Lattice gas on the triangular bilayer, with a hard core, V₁′, V₂ and V₃

The infinite triangular bilayer consists of the integer points (x, y, z) with z = 0 or 1, with metric R² = x² + xy + y² + z². Each site has an occupation n = 0 or 1, and H = Σ V nᵢnⱼ, counting each pair once, with couplings labelled by symmetry class. No two particles may form a pair of class 1.

class | R² | example | pairs per site
1 | 1 | (0,0,0) to (1,0,0), Δz = 0 | 3
1′ | 1 | (0,0,0) to (0,0,1), Δz = ±1 | 1/2
2 | 2 | (0,0,0) to (1,0,1) | 3
3 | 3 | (0,0,0) to (1,1,0) | 3

Bound the least energy per site E₀ at each density θ from 0 to close packing, for (V₁′, V₂, V₃) = (−5, 1, 2), (5, 1, −1), (5, 2, −2) and (6, 4, 1).

With spatial averages θ = ⟨n⟩ and P = ⟨nᵢnⱼ⟩, the energy per site is E = (1/2)V₁′P₁′ + 3V₂P₂ + 3V₃P₃. An inequality that holds in every state of a small cluster can be averaged over all the cluster's symmetry images. That makes it a linear constraint on these moments in any configuration, periodic or not. Below, a, b, c, … are the values on a cluster's sites, in order, and brackets give the classes of their pairs. Coexisting domains of two structures attain the chord between their points (θ, E). Kanamori's method proves a chord to be E₀ by writing E minus the chord as a sum of nonnegative terms.

For (−5, 1, 2), E = −(5/2)P₁′ + 3P₂ + 6P₃. A search of periodic cells suggests these structures, with moments (θ, P₁′, P₂, P₃):
I: the empty lattice; (0, 0, 0, 0); E = 0
II: particles only at (0,0,0), (0,0,1), with periods (2,0,0), (0,2,0) (8-site cell); (1/4, 1/4, 0, 0); E = −5/8
III: particles only where x − y ≡ 0 mod 3 (6-site cell); (1/3, 1/3, 0, 1/3); E = 7/6

On the pair a (0,0,0), b (0,0,1) [in class 1′], L₁ = ⟨b(1−a)⟩ = θ − P₁′ ≥ 0.
Chord I–II is exact, as E + (5/2)θ = (5/2)L₁ + 3P₂ + 6P₃ ≥ 0.
On the rhombus a (0,0,0), b (1,0,0), c (0,1,0), d (1,1,0) [ab, ac, bc, bd, cd excluded; ad in class 3], the integer N = a+b+c+d has ⟨N⟩ = 4θ and ⟨N²⟩ = 4θ + 2P₃, so (N−1)(N−2) ≥ 0 gives L₂ = 1 − 4θ + P₃ ≥ 0.
Chord II–III is exact, as E − ((43/2)θ − 6) = (5/2)L₁ + 6L₂ + 3P₂ ≥ 0.
On (0,0,0), (1,1,0) [in class 3], L₃ = ⟨b(1−a)⟩ = θ − P₃ ≥ 0.
Also 1/3 − θ = (1/3)L₂ + (1/3)L₃, so III is close-packed.

So at chemical potential μ the ground state has θ = 1/4 for −5/2 < μ < 43/2. A linear program at fixed θ also bounds E₀, starting from the range that the one-site moment leaves each term alone (Fréchet's inequalities). The table gives its bound at the θ of II and III as larger clusters are admitted, and the worst gap there, relative to |E| = 7/6 of III.

θ | 1/4 | 1/3 | gap
each term alone (Fréchet) | −5/8 | −5/6 | 171%
plus L on ≤ 4 sites | −5/8 | 7/6 | 0

For (5, 1, −1), E = (5/2)P₁′ + 3P₂ − 3P₃. The candidates are:
I: θ = 0, E = 0
IV: particles only at (0,0,0), with periods (1,1,0), (−1,2,0) (6-site cell); (1/6, 0, 0, 1/6); E = −1/2
V: particles only where x − y + z ≡ 0 mod 3 (6-site cell); (1/3, 0, 1/6, 1/3); E = −1/2

Chord I–IV is exact, as E + 3θ = 3L₃ + (5/2)P₁′ + 3P₂ ≥ 0.
On a (0,0,0), b (1,0,0), c (0,1,0), d (0,0,1), e (1,0,1), f (0,1,1) [ab, ac, bc, de, df, ef excluded; ad, be, cf in 1′; ae, af, bd, bf, cd, ce in 2], N = a+b+c+d+e+f has ⟨N⟩ = 6θ and ⟨N²⟩ = 6θ + 6P₁′ + 12P₂, so (N−1)(N−2) ≥ 0 gives L₄ = 1 − 6θ + 3P₁′ + 6P₂ ≥ 0.
Chord IV–V is exact, as E + 1/2 = 3L₃ + (1/2)L₄ + P₁′ ≥ 0.
So θ = 1/6 for −3 < μ < 0.

For (5, 2, −2), E = (5/2)P₁′ + 6P₂ − 6P₃. The candidates are:
I: θ = 0, E = 0
IV: θ = 1/6, E = −1
III: θ = 1/3, E = −7/6

Chord I–IV is exact, as E + 6θ = 6L₃ + (5/2)P₁′ + 6P₂ ≥ 0.
Chord IV–III is exact, as E − (−θ − 5/6) = 6L₃ + (5/6)L₄ + P₂ ≥ 0.
So θ = 1/6 for −6 < μ < −1. At θ = 1/3 the linear program's bound, with Fréchet's inequalities always kept, drops from −7/6 to −2 without L₄. No other single L matters there.

For (6, 4, 1), E = 3P₁′ + 12P₂ + 3P₃. The candidates are:
I: θ = 0, E = 0
VI: particles only at (0,0,1), with periods (2,0,0), (0,2,0) (8-site cell); (1/8, 0, 0, 0); E = 0
VII: particles only where x − y + 3z ≡ 0 mod 6 (12-site cell); (1/6, 0, 0, 1/18); E = 1/6
II: θ = 1/4, E = 3/4
III: θ = 1/3, E = 2

Chord I–VI is exact, as E = 3P₁′ + 12P₂ + 3P₃ ≥ 0.
On a (1,−1,0), b (0,0,0), c (1,0,0), d (2,0,0), e (0,1,0), f (1,1,0), g (0,0,1), k (1,0,1), l (2,0,1), m (0,1,1), o (1,1,1), add these lines, whose means follow the arrows:
  a − (b + c + d + e + f + g + k + m + o) → −8θ
  2fo + bg + ck + dl + em → 6P₁′
  2(fl + fm) + ag + bk + bm + cg + cm + co + dk + do + eg + ek + eo + fk → 16P₂
  2lm + ae + bf + de + go → 6P₃
  bd − af → 0, in a further class 4, with R² = 4
  bo + dm + fg − am − 2al → 0, in a further class 4′, with R² = 4
  dg − ao → 0, in a further class 5, with R² = 5
Over 126 allowed states the least sum is −1, so L₅ = 1 − 8θ + 6P₁′ + 16P₂ + 6P₃ ≥ 0.
Chord VI–VII is exact, as E − (4θ − 1/2) = (1/2)L₅ + 4P₂ ≥ 0.
On a (0,0,0), b (1,0,0), c (2,0,0), d (0,1,0), e (1,1,0), f (1,−1,1), g (0,0,1), k (1,0,1), l (0,1,1), add:
  −(a + b + d + e + g + k + l) → −7θ
  ag + bk + dl → 3P₁′
  af + ak + al + bg + bl + dg + dk + ek + el → 9P₂
  ae + cd + fl → 3P₃
  eg − cf → 0, in class 4′
Over 54 allowed states the least sum is −1, so L₆ = 1 − 7θ + 3P₁′ + 9P₂ + 3P₃ ≥ 0.
Chord VII–II is exact, as E − (7θ − 1) = L₆ + 3P₂ ≥ 0.
On a (0,0,0), b (1,0,0), c (0,1,0), d (1,1,0), e (1,0,1) [ab, ac, bc, bd, cd excluded; be in 1′; ae, ce, de in 2; ad in 3], N = a+b+c+d+e has ⟨N⟩ = 5θ and ⟨N²⟩ = 5θ + 2P₁′ + 6P₂ + 2P₃, so (N−1)(N−2) ≥ 0 gives L₇ = 1 − 5θ + P₁′ + 3P₂ + P₃ ≥ 0.
Chord II–III is exact, as E − (15θ − 3) = 3L₇ + 3P₂ ≥ 0.
So θ = 1/8 for 0 < μ < 4, θ = 1/6 for 4 < μ < 7 and θ = 1/4 for 7 < μ < 15.

The searches whose results were kept took 0.1 s, with candidate clusters and inequalities already listed.